Raising a lower bound one Pauli string at a time: 6 electrons in 6 orbitals of carbonyl selenide with its O–C bond stretched to 2.35 Å

Carbonyl selenide (COSe, SMILES O=C=[Se]), with its O–C bond stretched from 1.15 to 2.35 Å. It lies along z. Bond lengths in Å: C–Se 1.67. We keep 6 electrons in 6 localized RHF/def2-SVP orbitals, and freeze the other 42. Filled in the mean field: 1 = sp(C), 2 = px(O), 3 = py(O). Empty: 4 = πx*(C–Se), 5 = πy*(C–Se), 6 = pz(O).

We keep only the states in which each of the orbital pairs (1, 4) and (2, 6) holds one up and one down electron. Orbital 3 stays full. Orbital 5 stays empty. Each electron is then a qubit, which is 0 in the first orbital of its pair and 1 in the second. Qubits 1 and 2 are the pairs' up electrons, and 3 and 4 their down electrons. Leaving out states can only raise the energy, so a lower bound for these qubits is not one for the whole active space. In Pauli strings, with rounded coefficients in millihartree and without its constant or any very small terms, H is defined as the average of this sum and its image under the exchange of qubits 1 ↔ 3 and 2 ↔ 4:
−349 Z1 − 36 Z2 − 10 X1X2 + 5 Y1Y2 + 11 Z1Z2 + 69 X1X3 + 40 Z1Z3 − 3 X1X4 − 8 Z1Z4 + 39 X2X4 + 39 Z2Z4

E₀ is the lowest eigenvalue of this H. Its energy is linear in the moments, the expectation values of Pauli strings. As H is real, we can take the state to be real, so that strings with an odd number of Y's have moment zero. We also average the state over the exchange, so that a string and its image have the same moment. Minimizing ⟨H⟩ over all values of the moments that meet a chosen set of necessary conditions is a semidefinite program, and gives a lower bound (the moment or sum-of-squares hierarchy, or bootstrap).

The conditions that we impose are:
- Box bounds: every moment is within ±1.
- The square O†O has ⟨O†O⟩ ≥ 0 for every real combination O of the operators in a chosen basis, so that their moment matrix ⟨A†B⟩ is positive semidefinite. The basis can hold 1 and any string on one or two qubits, times i if it has an odd number of Y's. Products follow from X² = Y² = Z² = 1, XY = iZ, YZ = iX and ZX = iY. A moment enters the program when it first appears in H or in a condition, so a larger basis can bring new unknowns. So we test a candidate on the known part of its matrix, leaving out the operators whose products with it are new moments.

This H is small enough to diagonalize, so we do that first. To make a trial state, we take the main kets of the exact lowest state, and optimize and round their amplitudes. This trial state, which we don't normalize, gives an upper bound. Its kets give the qubits in order, with Z = 1 on 0 and Z = −1 on 1.
ψ = 10|0100⟩ − 10|0001⟩ − |1110⟩ + |1011⟩
Its energy is U ≈ −393.752, and its correlation energy, counted from its first ket, is 46. By the gap we mean U minus the lower bound, and by a gain or loss a rise or fall of the lower bound. We also use E₀ to judge our progress and decide when to stop.

We start with these operators in the basis:
Basis: 1, X1, Z1, X2, Z2, X3, Z3, X4, Z4
The bound is then −472.4.

At each step we look for single operators or small groups that would rule out the current minimizer, and shortlist them, mainly by cheap estimates that use ψ. We try each candidate by solving again, and keep the one that raises the bound most per operator. Those that we show or work through are picked afterwards: the winner, and a sample that favours large gains and violations. Choices are made before rounding, and ties or very near ties are broken arbitrarily. Gains, losses and computed bounds follow from the rounded gaps, so a very small gain or loss shows as zero. Moments, matrix entries, weights and other diagnostics are each rounded from unrounded values, so they can disagree in the last digits, or show as zero when small. Numbers are computed in floating point unless they are called proved. Proved bounds are rounded outwards, and the windows between them come from the printed numbers, as do percentages. By the minimizer we mean the optimal moments, taken near their analytic centre if they aren't unique.

The dual solution is a certificate: it writes ⟨H⟩ as the bound plus nonnegative terms, such as weighted squares. A term's slack is its value in ψ, so the slacks add up to the gap and show where the bound, or ψ, falls short. In a tight certificate, an operator's square can therefore have a large weight only if the operator nearly annihilates ψ. A certificate's split into squares isn't unique, so squares that we quote in different places can come from different splits. In tables, O combines the new operators, and perhaps some already in the basis, so that its square has a negative average at the minimizer.

Step 1. The gap is 78.6. We try 50 candidates, and show 7.
Terms with most slack, taking at most one from each block: the square of X1 + X3 − 0.09 X2 − 0.09 X4 with weight 18 has 28; 35(1 + ⟨X1X3⟩) has 28.
The off-diagonal moments that lower the minimizer's energy most, relative to ψ, are ⟨X1X3⟩ = −1 (−0.20 in ψ; coefficient 69 in ⟨H⟩, counting every term with this moment), ⟨X1X2⟩ = 1 (0.00 in ψ; coefficient −10 in ⟨H⟩) and ⟨Y1Y2⟩ = −1 (0.00 in ψ; coefficient 5 in ⟨H⟩).
add | O | ⟨O†O⟩ | in ψ | gain
iY1 | X1 + 0.7 iY1 − 0.7 X2 | −0.81 | 0.61 | 57.7
iX1Y2 | Z1 − iX1Y2 + 0.7 Z2 − 0.7 Z3 | −1.9 | 1.6 | 11.4
X1X3 | Z1 − X1X3 − 1.4 | −1.6 | 0.66 | 63.5
iX1Y3, iX1Y4 | Z3 + iX1Y3 + 0.6 iX1Y4 − 0.6 | −1.7 | 1.1 | 67.8
Z1X3 | X3 + 0.7 X1 − 0.7 Z1X3 | −0.81 | 0.33 | 52.1
iX3Y4 | Z3 − iX3Y4 − 0.7 Z1 + 0.7 Z4 | −1.9 | 1.6 | 11.4
iZ3Y4 | X3 + 0.7 X1 + 0.7 iZ3Y4 | −0.82 | 1.7 | 4.9
We keep X1X3.

Step 2. The gap is 15.08. We try 51 candidates, and show 6.
Terms with most slack: the square of X1 − X3 − 0.78 X2 + 0.78 X4 with weight 1.1 has 5.4; 5.0(1 + ⟨Y1Y2⟩) has 5.0.
Off the diagonal, the energy is lowered most by ⟨X1X2⟩ = 0.81 (0.00 in ψ; coefficient −10 in ⟨H⟩) and ⟨Y1Y2⟩ = −1 (0.00 in ψ; coefficient 5 in ⟨H⟩).
The minimizer has ⟨X1X2⟩ = 0.81 (0.00 in ψ; coefficient −10 in ⟨H⟩), ⟨Y1Y2⟩ = −1 (0.00 in ψ; coefficient 5 in ⟨H⟩), ⟨Z1Z2⟩ = 0.10, ⟨Z1Z3⟩ = 0.98 and ⟨Z1Z4⟩ = 0.30. For O = Z1 − iY1X2 − 0.8 Z3 + 0.7 Z2,
⟨O†O⟩ = 3.13 − 2⟨X1X2⟩ − 1.6⟨Z1Z3⟩ + 1.4⟨Z1Z2⟩ + 1.4⟨Y1Y2⟩ − 1.12⟨Z1Z4⟩ = 3.13 − 1.62 − 1.57 + 0.14 − 1.40 − 0.34 = −1.66, against 1.5 in ψ.
Adding iY1X2 would bring in the new moment ⟨Z1X2X3⟩. It gains 10.09.
Other candidates:
add | O | ⟨O†O⟩ | in ψ | gain
iY2 | X2 + X4 + 0.2 iY2 | −0.033 | 0.040 | 0.91
iX1Y2 | Z1 − 0.7 Z3 − 0.7 iX1Y2 | −0.79 | 0.58 | 10.06
iY1Z2 | X2 + 0.7 X4 + 0.7 iY1Z2 | −0.81 | 0.58 | 4.65
Z1X2 | X2 − 0.8 Z1X2 − 0.6 X1 | −0.53 | 0.43 | 3.97
iY3X4 | Z3 − iY3X4 − 0.8 Z1 + 0.7 Z4 | −1.6 | 1.5 | 10.09
We keep iY1X2. The new certificate has iY1X2 in the square of Z1 − 0.87 Z3 + 0.71 Z2 − 0.13 iY1X2 + …, with weight 26, and its cross terms with iY1X2 supply all of the coefficient 5 of ⟨Y1Y2⟩ in ⟨H⟩.

If a square averages to −v at the minimizer, forcing it up to zero should raise the bound by about kv²/2, where k is its stiffness. A new operator often gains more than that, since it allows other squares too. One extra solve gives the stiffness of every square: 1/k = gᵀ(∇²Φ)⁻¹g, where g is the gradient of that average with respect to the independent moments, and Φ = −μ Σ log det is the interior-point solver's barrier, summed over the blocks and scalar inequalities, at the central path's point with μ = gap/200. These estimates can be a poor guide, so we leave them out at steps where box bounds account for much of the gap, and out of a step's table, or its set of worked examples, if that has an estimate far above the gap.

Step 3. The gap is 4.99. We try 45 candidates, and show 9.
Terms with most slack: the square of Z2 − 0.86 Z3 + 0.83 Z4 + 0.82 Z1 + … with weight 23 has 4.3.
The minimizer has ⟨Z2⟩ = 0.21 (0.00 in ψ), ⟨X2X4⟩ = −1.00 and ⟨Z2Z4⟩ = −0.91. For O = X2X4 − 0.9 Z2 − 0.9 Z4 + 1.2,
⟨O†O⟩ = 4.06 + 2.4⟨X2X4⟩ + 1.62⟨Z2Z4⟩ − 4.32⟨Z2⟩ = 4.06 − 2.40 − 1.47 − 0.91 = −0.72, against 0.040 in ψ.
Adding X2X4 would bring in the new moments ⟨X1X2X4⟩, ⟨Z1X2X4⟩ and ⟨X1X2X3X4⟩, and give the enlarged matrix the lowest eigenvalue −0.18, whose eigenvector's square has stiffness 310, which suggests a gain of 5.0, except that a gain can't exceed the gap. It gains 3.46.
Gains from other candidates: iY2, X2Z4 and iY2Z4 → 3.49; iY3 → 0.05; iY4, Z2X4 and iZ2Y4 → 3.49; iZ1Y2 and iY2Z3 → 1.57; X1Z3 → 0.11; Z1Z4 → 0.81; Z2Z4 → 3.46; iX3Y4 → 0.16.
We keep X2X4. To see why X2X4 and Z3 go together, note that X2X4|0001⟩ = Z3|0100⟩. These kets have amplitudes −10 and 10 in ψ, so they cancel in X2X4 + Z3. Its square averages to 0.040 in ψ, against 1.0 for X2X4 alone. The new certificate has X2X4 in the square of Z2 + 0.88 Z4 + 0.58 Z1 − 0.58 Z3 − 0.41 X2X4 − 0.41 + …, with weight 21, and its cross terms with X2X4 supply 7.2 of the coefficient 39 of ⟨X2X4⟩ in ⟨H⟩.

Step 4. The gap is 1.533. We try 43 candidates, and show 7.
Terms with most slack: the square of Z1 − 0.86 Z3 + 0.7 Z2 + 0.51 Z4 + … with weight 27 has 1.46.
Off the diagonal, the energy is lowered most by ⟨X1X2⟩ = 0.13 (0.00 in ψ; coefficient −10 in ⟨H⟩) and ⟨Y1Y2⟩ = −0.009 (0.000 in ψ; coefficient 5 in ⟨H⟩).
The minimizer has ⟨Z1Z2⟩ = −0.10 (0.00 in ψ), ⟨Z1⟩ = 0.97 and ⟨Z2⟩ = 0.00. For O = Z1 + Z2 − Z1Z2 − 1,
⟨O†O⟩ = 4 + 4⟨Z1Z2⟩ − 4⟨Z2⟩ − 4⟨Z1⟩ = 4.00 − 0.40 + 0.00 − 3.88 = −0.28, against 0.079 in ψ.
Adding Z1Z2 would bring in 4 new moments, and give eigenvalue −0.085 and stiffness 230, so we expect 0.83. It gains 0.911.
Other candidates:
add | lowest eigenvector of the enlarged matrix | eigenvalue −v | eigenvector's square in ψ | k | kv²/2 | gain
X1X2, iY1X3 | 0.5 iY1X3 + 0.5 X1X3 − 0.5 iY1X2 − 0.5 X1X2 + … | −0.23 | 0.011 | 18 | 0.48 | 0.295
Z1Z2, X2X3, iY3X4 | 0.6 Z1 + 0.4 X2X3 − 0.4 iY3X4 − 0.4 + … | −0.14 | 0.025 | 82 | 0.80 | 1.178
X1X4 | 0.6 Z3 + 0.5 X1X4 − 0.4 iY1X2 − 0.2 Z1 + … | −0.12 | 0.038 | 46 | 0.33 | 0.238
X2X3 | 0.8 Z1 − 0.5 Z3 + 0.2 X2X3 − 0.2 + … | −0.052 | 0.072 | 110 | 0.15 | 0.223
iX2Y4 | 0.6 Z4 + 0.5 iX2Y4 − 0.5 Z1 + 0.5 Z3 + … | −0.090 | 0.0022 | 250 | 1.0 | 0.868
iY2X4 | 0.5 Z2 + 0.5 iY2X4 + 0.5 Z1 − 0.5 Z3 + … | −0.094 | 0.0064 | 260 | 1.1 | 0.975
We keep iY2X4. The new certificate has iY2X4 in the square of Z1 − 0.81 Z3 + 0.29 Z2 + 0.29 iY2X4 + …, with weight 18.

Step 5. The gap is 0.558. We try 37 candidates, and show 10.
Terms with most slack: the square of Z1 − 0.83 Z3 + 0.69 Z2 + 0.49 Z4 + … with weight 27 has 0.48.
(a) The minimizer has ⟨Z1X2X3⟩ = −0.32 (0.00 in ψ; coefficient 0 in ⟨H⟩), ⟨Z1⟩ = 0.98, ⟨X1X4⟩ = −0.08 and ⟨Z1X2X4⟩ = −0.98. For O = Z3 + X1X4 − 0.9 iY1X2 − 0.8,
⟨O†O⟩ = 3.45 + 2⟨Z1X2X3⟩ − 1.6⟨Z1⟩ + 1.8⟨Z1X2X4⟩ − 1.6⟨X1X4⟩ = 3.45 − 0.64 − 1.57 − 1.76 + 0.13 = −0.39, against 0.12 in ψ.
Adding X1X4 would bring in the new moment ⟨X1Z2X4⟩, and give eigenvalue −0.12 and stiffness 48, so we expect 0.35. It gains 0.294.
(b) The minimizer has ⟨Z1X2X3⟩ = −0.316 (0.00 in ψ; coefficient 0 in ⟨H⟩), ⟨Z1⟩ = 0.9786 and ⟨X1X4⟩ = −0.084. For O = X1X3 + iY1X3 − 0.23 iY1X2,
⟨O†O⟩ = 2.0529 − 2⟨Z1⟩ + 0.46⟨Z1X2X3⟩ − 0.46⟨X1X4⟩ = 2.0529 − 1.9572 − 0.1454 + 0.0386 = −0.0111, against 0.093 in ψ.
Adding iY1X3 would bring in the new moments ⟨Y1Y3⟩ and ⟨Y1Y2X3X4⟩, and give eigenvalue −0.036 and stiffness 190, so we expect 0.12. It gains 0.246.
Gains from other candidates: X1X2 → 0.290; X1X2 and iY1X3 → 0.293; Z1X2 and Z1X3 → 0.253; X1Z3 → 0.208; iY1Z3 → 0.064; X2X3 → 0.263; X3X4 → 0.214; Z3X4 → 0.061.
We keep X1X4.

Step 6. The gap is 0.264. We try 28 candidates, and show 7.
Terms with most slack: the square of Z1 + 0.57 Z2 + 0.31 Z4 − 1.12 + … with weight 74 has 0.26.
add | eigenvector | −v | in ψ | k | kv²/2 | gain
X1X2 | 0.5 X1X4 + 0.5 X1X2 − 0.3 X2X4 − 0.5 + … | −0.0010 | 0.00061 | 5800 | 0.003 | 0.004
X1X2, X2X3, X3X4 | 0.5 X1X4 + 0.5 X3X4 + 0.5 X2X3 + 0.5 X1X2 + … | −0.025 | <0.0001 | 5.4 | 0.002 | 0.100
iX1Y2 | 0.5 Z4 + 0.4 Z1 − 0.4 Z3 − 0.05 iX1Y2 + … | −0.0029 | 0.0037 | 13000 | 0.055 | 0.102
iX1Y3 | 0.5 iX1Y3 + 0.5 X2X4 + 0.5 X1X3 + 0.3 Z3 + … | −0.016 | 0.0011 | 15 | 0.002 | 0.015
iY1X3 | 0.5 X2X4 + 0.5 iY1X3 + 0.4 X1X3 + 0.4 Z1 + … | −0.015 | 0.0006 | 14 | 0.002 | 0.002
iX1Y4 | 0.6 Z4 − 0.4 Z3 + 0.03 iX1Y4 + 0.4 + … | −0.00047 | 0.0012 | 37000 | 0.004 | 0.010
iX2Y4 | 0.4 Z2 − 0.4 Z4 − 0.4 iX2Y4 + 0.4 iY2X4 + … | −0.00050 | <0.000001 | 37000 | 0.005 | 0.003
We keep iX1Y2. The new certificate has iX1Y2 in the square of Z1 + 0.83 Z2 − 0.04 iX1Y2 − 1.04 + …, with weight 32, and its cross terms with iX1Y2 supply 2.4 of the coefficient 5 of ⟨Y1Y2⟩ in ⟨H⟩.

With 6 operators added, the bound is −393.914 and the gap is 0.162. We stop here, because little is left to gain in this way.

Putting every allowed operator into the basis would leave a gap of 0.123.

For a proof in whole numbers, we take the conditions that we chose, and leave out operators or split blocks wherever that loses little. We then search for whole numbers near their sum-of-squares certificate for 20⟨H⟩, by lattice reduction and simulated annealing, having found nothing good enough for 10⟨H⟩. Each Gram matrix W below is given by its lower triangle. It is positive semidefinite, since in Gaussian elimination no pivot is negative, and a zero pivot has only zeros beside it, and so Σ W_AB ⟨A†B⟩ ≥ 0.

1: 3726
Z1: −2696 2195
Z2: −328 240 530
Z3: −794 428 −80 363
Z4: −32 0 358 −131 341
iY2X4: −296 240 172 51 17 155
X2X4: 160 −13 −156 8 −156 0 152
X1X3: 690 −519 −29 −157 29 −58 0 134
iY1X2: 125 −75 −24 −38 −10 −14 10 22 8
X1X4: −29 0 7 22 7 0 −7 −4 −5 5
iX1Y2: 34 −26 −14 0 −13 −1 7 5 1 0 1
Pivots: 3726, 244, 501, 62, 52, 0, 0.15, 0.10, 0.42, 0.03, 0.04

Subtract the averages of all these from 20⟨H⟩. For example, these coefficients of 20⟨H⟩ split as follows:
⟨Z1⟩: −6980 = −6980 (Gram matrices)
⟨X1X2⟩: −200 = −200 (Gram matrices)
⟨Y1Y2⟩: 100 = 100 (Gram matrices)
⟨X1X3⟩: 1380 = 1380 (Gram matrices)
⟨X1X4⟩: −60 = −60 (Gram matrices)
⟨X2X4⟩: 780 = 664 (Gram matrices) + 116 (remainder)
The remainder is −7610 − 56⟨Z1Z3⟩ + 116⟨X2X4⟩ + 34⟨Y2Y4⟩ + 64⟨Z2Z4⟩, which by the box bounds is at least −7880.
So E₀ ≥ −7880/20. The computed bound was −393.914, so this shorter proof gives up 0.086.

With the trial state, we have proved −394.000 ≤ E₀ ≤ −393.752, a window of 0.248, or 0.54% of ψ's correlation energy. Our earlier diagonalization gave E₀ ≈ −393.876, so the lower bound is off by 0.124 and the upper by 0.124.